Gap of a deformed AKLT model on a decorated cubic lattice

Put a spin 3 on each vertex of degree 6 of the cubic lattice (the hubs), and 4 spins 1 along each edge. Ω is the valence-bond state with one spin-½ singlet on each bond, and with its amplitudes multiplied by √6/3 for each spin 1 in the state Sᶻ = 0. H sums, over neighbouring pairs, the projector on their states that never occur in Ω, which is its unique ground state. Bound the gap Δ on all large tori.

All bounds and ranges are rounded outwards (lower limits down, upper ones up). The percentage width comes from the printed bounds.

A star is a hub with ℓ sites on each leg. Its zero-energy states are labelled by a free spin ½ at the end of each leg. Their Gram matrix is the hub's symmetrizer, with each site multiplying its leg's σᶻ by −1/2 and σˣ, σʸ by −1/4. Normalized to mean 1, it has the eigenvalues
ℓ = 1: 1215/1792 (×5), 6681/8960 (×9), 3699/4480 (×18), 5813/4480 (×10), 1455/896 (×2), 1093/448 (×2), and others in between
ℓ = 2: 0.9322 (×5), 0.9373 (×9), 0.9474 (×5), 1.097 (×10), 1.114 (×2), 1.324 (×2), and others in between

Neighbouring stars share 2ℓ − 4 sites. Let δ be the cosine of the least nonzero angle between their zero-energy spaces, which such Gram matrices determine. The projectors P on the stars' excited states obey {P,P′} ≥ −δ(P + P′), and other pairs commute. So ΣP has a gap of at least 1 − 6δ:
ℓ | shared sites b | (1/2)ᵇ, for comparison | δ ≤ | 1 − 6δ ≥ | seconds, including any work on the star's gap below
3 | 2 | 0.250 | 0.25 | −0.5 | 19
4 | 4 | 0.0625 | 0.0625 | 0.625 | 20

The star with ℓ = 1 can be diagonalized. Its lowest sectors:
Sᶻ | states | zero modes | next level ≥
0 | 673 | 20 | 0.1217
1 | 644 | 15 | 0.1074
2 | 560 | 6 | 0.0758
3 | 435 | 1 | 0.0444
4 | 294 | 0 | 0.022
5 | 168 | 0 | 0.1966
Longer legs are glued on one at a time, each sharing one site with the star. Parts with gaps e and e′, whose zero-energy spaces meet at cosine d, have a joint gap of at least [e + e′ − √((e − e′)² + 4ee′d²)]/2. A star's terms add up to at least eP, and no bond lies in more than two stars, so H ≥ (e/2)ΣP.
For ℓ = 4, a leg has e′ ≥ 0.3873. The steps have d ≤ 0.544, 0.533, 0.52, 0.512, 0.5, 0.498 and leave e ≥ 0.0152, 0.0107, 0.00774, 0.00568, 0.00424, 0.00317. So Δ ≥ 0.00317 × 0.625/2 ≥ 0.000990.

Upper bound. Act on Ω with Σ(−1)ⁱuᵢOᵢ over the spins 1 of one edge, which by symmetry gives a state orthogonal to it. On that edge and its two hubs, Ω is an unknown mixture within 36 zero-energy states, so the trial energy lies between the extreme eigenvalues of a problem of that size:
O | u | trial energy
Sᶻ | 1, 1, 1, 1 | 0.193 to 0.332
Sᶻ | 5, 3, 3, 5 | 0.18 to 0.339
S⁺ | 1, 1, 1, 1 | 0.473 to 0.58
S⁺ | 5, 3, 3, 5 | 0.456 to 0.592

So the model is gapped, with 0.000990 ≤ Δ ≤ 0.332, a width of 99.7% of the upper bound.